Lehmann's bounds on two ³B₁g levels of H₆⁴⁺ (2 × 3 ladder, R = 2 bohr)

Two electrons move in the continuum around fixed nuclei: H(1), H(2) and H(3) are one row of a square grid of spacing R, and H(4), H(5) and H(6) lie beside them in that order, where R = 2. In atomic units Ĥ = h₁ + h₂ + 1/r₁₂, with h = −∇²/2 − 1/r_H(1) − 1/r_H(2) − 1/r_H(3) − 1/r_H(4) − 1/r_H(5) − 1/r_H(6). Energies omit the nuclear repulsion, 7·1/2 + 4·1/2.8284 + 2·1/4 + 2·1/4.4721 ≈ 5.861. The point group is D2h, with H(1) at (−1.00, −2.00, 0) and H(2) at (−1.00, 0, 0) and the others placed by symmetry. In the sector ³B₁g (transforming like xy), the levels are E₀ ≤ E₁ ≤ …, with each multiplet counted once. Enclose the lowest few together.

Energy bounds are rounded outwards (lower ones and ρ down, upper ones up), and certified gaps are rounded up. The height above E₀ and its percentage come from the printed bounds.

The states of h below −0.787 are counted by the eigenvalues above 1 of its Birman–Schwinger kernel. Expanding that in 1710 Sturmians, with a bound on the rest, shows that eigenvalue number 31 is at most 0.985, so there are only 30: 8×ag + 5×b₂u + 5×b₃u + 3×b₁g + 4×b₁u + 2×b₃g + 2×b₂g + au. Gaussian orbitals |i⟩ approximate those, and b₃u + b₂u + 2×ag + b₃g + b₂g more allow for correlation. Bounds on their residuals prove h ≥ Σ eᵢ|i⟩⟨i| − 0.787(1 − P), where P projects on all 36. These are the main ones used below, with their radius about the centre of charge, their mean inverse distance from each kind of centre (which shows where they sit) and their e:

orbital | √⟨r²⟩ | ⟨1/r_H(1)⟩ | ⟨1/r_H(2)⟩ | e
1ag | 1.55 | 0.47 | 0.81 | −2.9008
1b₂u | 2.21 | 0.58 | 0.48 | −2.4510
1b₃u | 1.89 | 0.45 | 0.79 | −2.3430
2ag | 2.39 | 0.55 | 0.55 | −2.0658
1b₁g | 2.5 | 0.56 | 0.44 | −1.9156
2b₃u | 2.7 | 0.52 | 0.55 | −1.5585
2b₂u | 3.3 | 0.39 | 0.40 | −1.3597
2b₁g | 4.5 | 0.28 | 0.28 | −1.0028
3b₁g | 3.9 | 0.33 | 0.31 | −0.8476

Without repulsion a configuration has its bare energy, the sum of its e. A state with an electron outside P is only known to lie above −2.9008 − 0.787 = −3.6878, a ceiling on every bound from these orbitals. Bazley's projection restores part of the repulsion: by Cauchy–Schwarz, 1/r₁₂ is at least the operator that is (Q r₁₂ Q)⁻¹ on a set Q of configurations and 0 elsewhere, so that replacement lowers every level.

Alone in Q, a configuration is lifted by 1/⟨r₁₂⟩, which is less than its true ⟨1/r₁₂⟩, while the others stay at their bare energies. The lowest few are:

sector | configuration | bare | ⟨r₁₂⟩ | bare + 1/⟨r₁₂⟩ | ⟨1/r₁₂⟩
³B₁g | 1ag 1b₁g | −2.9008 − 1.9156 = −4.8164 | 2.796 | −4.46 | 0.407
³B₁g | 1b₂u 1b₃u | −2.4510 − 2.3430 = −4.7940 | 2.758 | −4.43 | 0.413
³B₁g | 1b₂u 2b₃u | −2.4510 − 1.5585 = −4.0095 | 3.212 | −3.70 | 0.380
³B₁g | 2ag 1b₁g | −2.0658 − 1.9156 = −3.9814 | 3.224 | −3.67 | 0.375
³B₁g | 1ag 2b₁g | −2.9008 − 1.0028 = −3.9036 | 4.491 | −3.68 | 0.264
³B₁g | 1ag 3b₁g | −2.9008 − 0.8476 = −3.7484 | 3.918 | −3.49 | 0.302
³B₁g | 1b₃u 2b₂u | −2.3430 − 1.3597 = −3.7027 | 3.495 | −3.42 | 0.353

That projection supplies a ρ ≤ Eₙ. Take the lowest n Ritz functions ψ of K correlated Gaussians, with upper bounds λ and residuals r = (Ĥ − λ)ψ. If their matrix of (Ĥ − x)(Ĥ − ρ) has k negative eigenvalues, then at least k levels lie between x and ρ, so Eₙ₋ₖ > x. That is Lehmann's bound. Even with half its kinetic energy, h is certified to stay above −3.6. So with T the electrons' kinetic energy and any s > 0, Ĥ + c ≥ (T + s)/2 for c = 7.2 + s/2. Dividing the product by Ĥ + c gives a weighted bound, in which (ρ + c)μ takes the place of ‖r‖² when x is near λ, for a certified μ ≥ 2⟨r|(T + s)⁻¹|r⟩. For comparison, "one by one" estimates the gap from applying that to single functions from the top down, each taking as its ρ the better of the result for the level above and Bazley's bound on it.

³B₁g has 10·3 (ag⊗b₁g) + 6·6 (b₂u⊗b₃u) + 4·1 (b₁u⊗au) + 3·3 (b₃g⊗b₂g) = 79 configurations. With Q made from the lowest orbitals:

orbitals | size of Q | E₀ ≥ | E₁ ≥ | E₂ ≥
3 | 1 | −4.8164 | −4.4314 | −4.0095
6 | 3 | −4.4582 | −4.4240 | −4.0095
9 | 5 | −4.4505 | −4.4196 | −3.9036
13 | 11 | −4.4497 | −4.4119 | −3.9036
30 | 57 | −4.4416 | −4.4076 | ceiling
33 | 71 | −4.4411 | −4.4067 | ceiling
36 | 79 | −4.4411 | −4.4059 | ceiling

Take n = 2, ρ = −3.688, s = 1 and c = 7.7. In brackets is each Ritz value's gap to its weighted lower bound, with both rounded outwards:

K | λ₀ | λ₁ | seconds
4 | −4.351 (0.703) | −4.304 (0.637) | 0.3
8 | −4.396 (0.301) | −4.363 (0.321) | 0.8
16 | −4.415 (0.116) | −4.384 (0.104) | 2.0
32 | −4.423 (0.032) | −4.391 (0.033) | 5.3
64 | −4.4254 (0.0058) | −4.3934 (0.0057) | 18
128 | −4.42587 (0.00076) | −4.39376 (0.00083) | 68

At K = 128, the certified gaps compare with the estimates from the matrix's diagonal alone:

level | ‖r‖²/(ρ − λ) | unweighted gap | μ(ρ + c)/(ρ − λ) | weighted gap | one by one
E₀ | 0.0679/0.73787 ≈ 0.092 | 0.093 | 0.000138·4.012/0.73787 ≈ 0.00075 | 0.00076 | 0.015
E₁ | 0.0678/0.70576 ≈ 0.096 | 0.096 | 0.000146·4.012/0.70576 ≈ 0.00083 | 0.00083 | 0.00083

level | leading configurations (uncertified) | best enclosure | height above E₀
E₀ | 1ag 1b₁g 90%, 1b₂u 1b₃u 7% | [−4.42663, −4.42587] | —
E₁ | 1b₂u 1b₃u 90%, 1ag 1b₁g 8% | [−4.39459, −4.39376] | [0.03128, 0.03287] (±2.5%)